A particle in a floor plan of 14 rectangles

· · · A · ·
B C D E F ·
G H I J K L
· M N · · ·

The columns are 1, 1, 2, 2, 3 and 1 wide, and the rows, from the top, 1, 1, 1 and 1 high. Bound the lowest eigenvalue λ of the continuum −∇² in the lettered region, with ψ = 0 on its walls. How is the kinetic energy shared between the directions?

Bounds, including the ranges in percent, are rounded outwards (lower ones down, upper ones up). Gaps and those ranges come from the printed bounds.

Enlarging the region lowers λ, so the enclosing 10×4 box gives λ ≥ π²(1/100 + 1/16) ≥ 0.7155. Rounding it into a disc of the same area 24 also lowers it (Faber–Krahn), so λ ≥ 2.4048²π/24 ≥ 0.7570. Along a wall-to-wall chord of length ℓ, the kinetic energy is at least π²/ℓ² per unit probability. Summed over the axis-parallel chords through a point, 1/ℓ² is 1/100 + 1/9 = 109/900 in H, I and J; 1/81 + 1/9 = 10/81 in C, D and E; 1/9 + 1/9 = 2/9 in M and N; 1/100 + 1/4 = 13/50 in G and K; 1/81 + 1/4 = 85/324 in B and F; 1/9 + 1/4 = 13/36 in A; and no less in L. So λ ≥ 109π²/900 ≥ 1.195.

The inscribed 3×3 rectangle CDHIMN gives λ ≤ 2π²/9 ≤ 2.194. A better trial state mixes the normalized ground states of three rectangles, each extended by zero: u₁ on CDHIMN (3×3, level 2.194), u₂ on BCDEFGHIJK (9×2, level 2.590) and u₃ on AEJ (2×3, level 3.565). Where they overlap, (∫uᵢuⱼ, ∫∇uᵢ·∇uⱼ) is (0.444, 0.542) for u₁u₂; (0.473, 0.577) for u₂u₃. These are rounded to the safe side, and ψ = 10u₁ + 6u₂ + u₃ has ∫ψ² ≥ 195.956 and ∫|∇ψ|² ≤ 388.169, so λ ≤ 1.981.

Hersch's method gives each shared edge its own number p, and adds p∫ψ² over that edge to the energy on one side and −p∫ψ² on the other, which changes nothing in total. Each rectangle then separates into intervals with these Robin coefficients at their ends (∞ at walls), and λ is at least the lowest rectangle's level. The table gives each interval's two coefficients and its ground state, with rounded constants and coordinates measured within the rectangle, and adds up the exact levels, each rounded down.

rectangle | x ends: ground state | y ends: ground state | level ≥
A | (∞, ∞): sin(πx/2) | (−1.28, ∞): sinh(0.943(1−y)) | 2.467 − 0.889 = 1.578
B | (∞, −0.94): sin(0.422x) | (−0.49, ∞): sin(1.18(1−y)) | 0.177 + 1.382 = 1.559
C | (0.94, −0.28): sin(0.569x + 0.54) | (−0.54, ∞): sin(1.12(1−y)) | 0.323 + 1.259 = 1.582
D | (0.28, −0.12): cos(0.205x − 0.94) | (−0.43, ∞): sin(1.24(1−y)) | 0.041 + 1.527 = 1.568
E | (0.12, 1.2): sin(0.635(2−x) + 0.49) | (0.23, 1.28): cos(1.08y − 0.21) | 0.403 + 1.166 = 1.569
F | (−1.2, ∞): sinh(1.20(3−x)) | (0.29, ∞): sin(1.74(1−y)) | −1.436 + 3.014 = 1.578
G | (∞, −1.53): sinh(1.33x) | (∞, 0.49): sin(1.83y) | −1.769 + 3.356 = 1.587
H | (1.53, −0.42): sin(0.582x + 0.36) | (0.84, 0.54): cos(1.10y − 0.65) | 0.339 + 1.220 = 1.559
I | (0.42, 0.64): cos(0.665x − 0.56) | (0.84, 0.43): cos(1.06y − 0.67) | 0.442 + 1.118 = 1.560
J | (−0.64, 0.57): cosh(0.646(2−x) + 1.4) | (∞, −0.23): sin(1.41y) | −0.418 + 1.985 = 1.567
K | (−0.57, 2.9): sinh(0.540(3−x) + 0.19) | (∞, −0.29): sin(1.36y) | −0.292 + 1.851 = 1.559
L | (−2.9, ∞): sinh(2.88(1−x)) | (∞, ∞): sin(πy) | −8.306 + 9.869 = 1.563
M | (∞, −0.6): sin(1.05x) | (∞, −0.84): sin(0.682y) | 1.108 + 0.464 = 1.572
N | (0.6, ∞): sin(1.05(2−x)) | (∞, −0.84): sin(0.682y) | 1.093 + 0.464 = 1.557

Hence λ ≥ 1.557, set by N. Subdividing tightens this. Each row below uses the optimal p on its grid for the lower bound, and Rayleigh–Ritz with piecewise biquadratic functions for the upper one. Graded parts grow as 1:3:5:… from both ends.

parts per side | numbers p | functions | lower | upper | gap/upper | time
1 | 18 | 37 | 1.565 | 1.724 | 9.2% | 10 ms
2 equal | 92 | 185 | 1.618 | 1.706 | 5.2% | 30 ms
4 equal | 408 | 817 | 1.658 | 1.699 | 2.4% | 50 ms
8 equal | 1712 | 3425 | 1.678 | 1.696 | 1.1% | 0.2 s
8 graded | 1712 | 3425 | 1.6856 | 1.6944 | 0.52% | 0.2 s
16 graded | 7008 | 14017 | 1.6915 | 1.6941 | 0.15% | 0.7 s

The certificate's 1.557 closes 73% of the gap between the chords' 1.195 and the upper bound 1.6941.

Let T be the ground state's kinetic energy along the x axis. Multiplying that term by t is the same as dividing lengths along the axis by √t, and the new level is at most 1.6941 + (t − 1)T.

t | lower | upper | hence
0.25 | 1.2943 | 1.2959 | T ≤ 0.534
0.64 | 1.5207 | 1.5240 | T ≤ 0.482
0.81 | 1.6043 | 1.6081 | T ≤ 0.473
1.21 | 1.7762 | 1.7809 | T ≥ 0.390
1.44 | 1.8623 | 1.8674 | T ≥ 0.382
4 | 2.4900 | 2.4961 | T ≥ 0.265

With 1.6915 ≤ λ ≤ 1.6941, T is 23% to 28% of λ along x (the best trial state has 25.6%).